The dipole moment μ_z of 1,3-dithiolium from energy bounds alone

1,3-Dithiolium, C₃H₃S₂⁺, is the planar ring S–CH–S–CH–CH, numbered 1 to 5 in that order. The ring atoms lie on a circle in the yz plane, with z pointing from its centre to C2 and numbers increasing from +z towards +y, and outside bonds are radial. Its bonds, and their symmetric copies, are S1–C2 = 1.69, S3–C4 = 1.71, C4–C5 = 1.38 and C–H = 1.09 Å. Ĥ is the Coulomb Hamiltonian of 6 π electrons (46 more are frozen) in 5 orbitals: π₁² π₂² π₃² of Hartree–Fock (RHF) in cc-pVDZ, and the 2 virtual π combinations closest to the STO-3G space. Its rounded integrals define a finite-basis problem, not the continuum one. Energies are in mEh, with totals counted from E(RHF) = −910.114 Eh. The Fock levels are π₁ −767 (26% each on S1 and S3), π₂ −604 (45% each on S1 and S3), π₃ −581 (32% each on C4 and C5), π₄ −88 (52% on C2) and π₅ 37 (45% each on C4 and C5). Percentages are uncertified weights of orbitals on atoms and, below, of vectors in excitations i → a of the RHF determinant (only the largest are listed).

ψ is the lowest of 28 ¹A₁ states (in C₂v), and A is the dipole moment μ_z, Σqz over all charges q, about the centre of nuclear charge (in D). Operators are projected on these states. Enclose ⟨A⟩ in ψ from the concavity of the lowest energy of Ĥ + λA, using a sharp floor under the second level and these trial states, found anew at each λ in fixed orbitals: Ritz vectors in the Hartree–Fock determinant's Krylov spaces. Bounds are rounded outwards. Widths are taken from the printed bounds; other table entries, intermediate steps and diagnostics use unrounded values.

As exceptions, the worked example's bounds on ⟨A⟩, its δ, each λ* and ratios quoted in the text come from the printed numbers. The Ritz bound U is rounded up, and Temple's L down.

Shell by shell, RHF gives −2.350 (frozen electrons) − 2×0.234 (π₁) − 2×0.642 (π₂) + 2×1.893 (π₃) ≈ −0.32. A's spectrum lies between A₋ = −20.7 and A₊ = 19.3. With ψ as a trial state, the lowest ¹A₁ level of Ĥ + λ(A + 0.3) obeys E₀(λ) ≤ E₀(0) + λ(⟨A⟩ + 0.3). So ⟨A⟩ is enclosed by a Ritz bound U ≥ E₀(0) and Temple's L = E − σ²/(β − E) ≤ E₀(±λ), where E and σ are a trial state's mean energy and spread. β is the second level (at λ = 0, 60% π₃ → π₄) rounded down, and is proved by an untimed Cholesky factorization after lifting the lowest state. λ is in mEh per D.

Krylov 4 (4 functions) has U = −43.967. At λ = 2, L = −44.4691 − 8.5271²/(222 + 44.4691) ≈ −44.742, so ⟨A⟩ ≥ −0.3 + (−44.742 + 43.967)/2 ≈ −0.69. At λ = −2, L = −43.9347 − 5.8668²/(233 + 43.9347) ≈ −44.059, so ⟨A⟩ ≤ −0.3 + (−43.967 + 44.059)/2 ≈ −0.25.
λ | E | σ | β | L | ⟨A⟩
−10 | −48.389 | 8.02 | 243 | −48.610 | ≤ 0.17
−5 | −44.748 | 5.67 | 238 | −44.862 | ≤ −0.12
−2 | −43.935 | 5.87 | 233 | −44.059 | ≤ −0.25
−1 | −43.893 | 6.30 | 230 | −44.039 | ≤ −0.22
−0.5 | −43.916 | 6.58 | 229 | −44.075 | ≤ −0.08
0 | −43.968 | 6.90 | 228 | −44.144 | –
0.5 | −44.049 | 7.26 | 226 | −44.245 | ≥ −0.86
1 | −44.159 | 7.65 | 225 | −44.377 | ≥ −0.71
2 | −44.469 | 8.53 | 222 | −44.742 | ≥ −0.69
5 | −46.120 | 11.8 | 213 | −46.655 | ≥ −0.84
10 | −51.365 | 18.7 | 194 | −52.797 | ≥ −1.19

Summed over excited states, the uncertified curvature −E₀″(0) is χ = 2×2.03²/272 (60% π₃ → π₄) + 2×4.14²/403 (42% π₂ → π₅) + 2×0.891²/430 (61% π₁ → π₄) + … ≈ 0.122. If the uncertainty δ = U − L(0) = 0.177 and χ stayed constant, ±λ would give a width of 2δ/λ + χλ, which is least, 0.42, at λ* = √(0.354/0.122) ≈ 1.7. Of the actual 0.44, rounding aside, about 56% comes from curvature, 29% from the errors of L and the rest from the error of U. Upper bounds E cannot replace L: doing so at λ = ±0.1 would claim [−0.439, −0.427], and miss the true −0.449.

For each trial space, trying round λ in a range set by λ*, the excitation gap and A's spread, and with the width in units of 0.132, the distance from RHF's −0.317 to the uncertified true −0.449:
trial | dimension | ms each | δ | λ* | best λ tried | lower | upper | width
RHF | 1 | <0.1 | 140 | 48 | ±20 | −16 | 10 | 200
Krylov 2 | 2 | 0.1 | 12 | 14 | ±10 | −2.8 | 1.5 | 33
Krylov 4 | 4 | 0.3 | 0.18 | 1.7 | ±2 | −0.69 | −0.25 | 3.3
Krylov 6 | 6 | 0.4 | 0.010 | 0.40 | ±0.5 | −0.51 | −0.40 | 0.83
Krylov 8 | 8 | 0.5 | 0.00033 | 0.074 | ±0.1 | −0.459 | −0.439 | 0.15

From Krylov 4 to Krylov 8, δ shrinks 550-fold and the width 22-fold. The RHF value, −0.3167, is first excluded by Krylov 6, and Krylov 8 proves that correlation in this space lowers ⟨A⟩ by 0.122 to 0.143 D. ⟨A⟩ is negative, as Krylov 4 is the first to prove. Of the uncertified shift, −0.132, changes of occupation (chiefly π₁ −0.028, π₂ −0.021, π₃ −0.070, π₄ +0.062 and π₅ +0.056) supply −0.021. The other −0.111 is off-diagonal, A_pq times the density matrix, with its largest terms from π₃–π₄ (2×3.30×(−0.0153) ≈ −0.10), π₂–π₅ (2×2.21×0.00537 ≈ 0.024) and π₁–π₄ (2×0.454×(−0.0239) ≈ −0.022).